Second-order bounds on the dipole moment μ_z of 3-fluorothiophene

3-Fluorothiophene, C₄H₃FS, is the planar ring S–CH–C(F)–CH–CH, numbered 1 to 5 in that order, with F6 on C3. The ring atoms lie on a circle in the yz plane, with z pointing from its centre to S1 and numbers increasing from +z towards +y, and outside bonds are radial. It has S1–C2 = 1.72, C2–C3 = 1.38, C3–C4 = 1.42, C4–C5 = 1.38, C5–S1 = 1.72, C3–F6 = 1.34 and C–H = 1.09 Å. Ĥ is the Coulomb Hamiltonian of 8 π electrons (44 more are frozen) in 6 orbitals: π₁² π₂² π₃² π₄² of Hartree–Fock (RHF) in cc-pVDZ, and the 2 virtual π combinations closest to the STO-3G space. Its rounded integrals define a finite-basis problem, not the continuum one. Energies are in Eh, with totals counted from E(RHF) = −650.160 Eh. The Fock levels are π₁ −0.695 (84% on F6), π₂ −0.529 (33% on S1), π₃ −0.350 (42% on S1), π₄ −0.337 (35% on C2), π₅ 0.203 (33% on C5) and π₆ 0.341 (37% on C3). Percentages are uncertified weights of orbitals on atoms and, below, of vectors in excitations i → a of the RHF determinant (only the largest are listed).

ψ is the lowest of 105 ¹A′ states (in Cs), and A is the dipole moment μ_z, Σqz over all charges q, about the centre of nuclear charge (in D). Operators are projected on these states. Enclose ⟨A⟩ in ψ with a width quadratic in the error of the trial states φ: the normalized Møller–Plesset wavefunctions through a given order. A sharp floor under the second level may be used. Bounds are rounded outwards. Widths are taken from the printed bounds; other table entries, intermediate steps and diagnostics use unrounded values.

As exceptions, shares of the width and ratios quoted in the text come from the printed numbers. The bound s on the sine of φ's angle to ψ is rounded up.

The one-electron matrix of A has the rounded eigenvalues −7.26, −1.93, −1.88, 4.05, 4.13, 9.5, and the frozen electrons add −9.69. Filling the unrounded ones from either end with 4 pairs gives A₋ = −23.8 ≤ A ≤ A₊ = 22. The second ¹A′ level (44% π₃ → π₅), rounded down, is β = 0.243. A verified Cholesky factorization of Ĥ − β plus a rank-one term proves that only ψ lies below it (this step needs the whole matrix, and is not timed below). Let E and a be the means in φ, r = (Ĥ − E)φ, σ = ‖r‖ and f = (A − a)φ. By Temple and Eckart, the sine of φ's angle to ψ is at most s = σ/√(σ² + (β − E)²).

For x ⊥ φ, subtracting [Ĥ, |x⟩⟨φ| − |φ⟩⟨x|] from A leaves ⟨A⟩ unchanged since ψ is an eigenstate (the hypervirial theorem). In φ, the mean becomes a′ = a − 2⟨r, x⟩ and the spread ρ = ‖f − Kx‖, where K is Ĥ − E projected off φ. Splitting ψ along and across φ then puts ⟨A⟩ between a′ ∓ 2sρ + s²(A∓ − a′ ∓ 2σ‖x‖), and solving Kx ≈ f removes the term linear in s.

Order 4 has E = −0.0466 and σ = 0.01055, so s = 0.01055/√(0.01055² + 0.2896²) ≈ 0.037. It has a = 0.5184, ‖f‖ = 5.269 and ⟨r, f⟩ = 0.00696. On f, K has mean 0.43261 and root mean square 0.44417, so the best multiple is x = (0.43261/0.44417²) f = 2.19 f, with ρ = 5.269×√(1 − (0.43261/0.44417)²) ≈ 1.19. With x minimizing ρ among m vectors f, Kf, …:
m | ms | ρ | ‖x‖ | a′ | 2sρ | lower | upper
0 | – | 5.27 | 0 | 0.5184 | 0.384 | 0.10 | 0.94
1 | 1 | 1.19 | 11.6 | 0.4879 | 0.0869 | 0.36 | 0.61
2 | 3 | 0.523 | 12.6 | 0.4750 | 0.0380 | 0.40 | 0.55
4 | 5 | 0.134 | 13.0 | 0.4684 | 0.00976 | 0.426 | 0.508
8 | 7 | 0.0126 | 13.1 | 0.4695 | 0.000920 | 0.436 | 0.500
16 | 10 | 2.64×10⁻⁵ | 13.1 | 0.4695 | 1.92×10⁻⁶ | 0.437 | 0.499

At m = 8 the bounds are 0.4695 − 0.000920 − 0.00132×(24.27 + 0.28) and 0.4695 + 0.000920 + 0.00132×(21.53 + 0.28). The two terms in ρ are then 2.9% of the width, against 91% at m = 0. The last x is 59% π₃ → π₅, 16% π₄ → π₅ and 13% π₄ → π₆, and its largest contributions to a′ − a are −0.020 (π₃ → π₅), −0.0036 (π₄² → π₅²) and −0.0033 (π₃ π₄ → π₅²).

Diagonalization gives 0.46961, from which these errors are counted. Each row uses the first m within 15% of its best width, and the last column divides its width by 0.0898, the distance from RHF's 0.5594 to the uncertified true 0.4696 (A₋ or A₊ marks a bound no better than that):
φ | dimension | σ | s | error of a | of the last a′ | width at m = 0 | m used | lower | upper | relative width
RHF | 1 | 0.190 | 0.616 | 0.090 | −0.0039 | 34 | 2 | −13 | 13 | 290
order 1 | 45 | 0.0802 | 0.275 | 0.096 | 0.0079 | 9.7 | 4 | −1.7 | 2.5 | 47
order 2 | 105 | 0.0396 | 0.137 | 0.10 | 0.0014 | 3.9 | 4 | −0.06 | 0.95 | 11
order 3 | 105 | 0.0205 | 0.0706 | 0.077 | 3.2×10⁻⁵ | 1.9 | 8 | 0.34 | 0.59 | 2.8
order 4 | 105 | 0.0105 | 0.0364 | 0.049 | −9.2×10⁻⁵ | 0.84 | 8 | 0.436 | 0.500 | 0.71
order 6 | 105 | 0.00267 | 0.00921 | 0.014 | −1.2×10⁻⁵ | 0.21 | 8 | 0.4673 | 0.4716 | 0.048
order 8 | 105 | 0.000607 | 0.00210 | 0.0024 | −1.8×10⁻⁷ | 0.045 | 16 | 0.46950 | 0.46971 | 0.0023

From order 1 to order 8, s falls 130-fold, the plain width 220-fold and the corrected one 20000-fold. The RHF value, 0.559423, is first excluded by order 4, and order 8 proves that correlation in this space lowers ⟨A⟩ by 0.08971 to 0.08993 D. ⟨A⟩ is positive, as order 3 is the first to prove. Of the uncertified shift, −0.090, changes of occupation (chiefly π₂ −0.021, π₃ −0.036, π₄ −0.067, π₅ +0.079 and π₆ +0.048) supply 0.139. The other −0.229 is off-diagonal, A_pq times the density matrix, with its largest terms from π₂–π₃ (2×4.17×(−0.0181) ≈ −0.15), π₃–π₅ (2×3.05×(−0.0197) ≈ −0.12) and π₄–π₆ (2×2.39×0.0103 ≈ 0.049).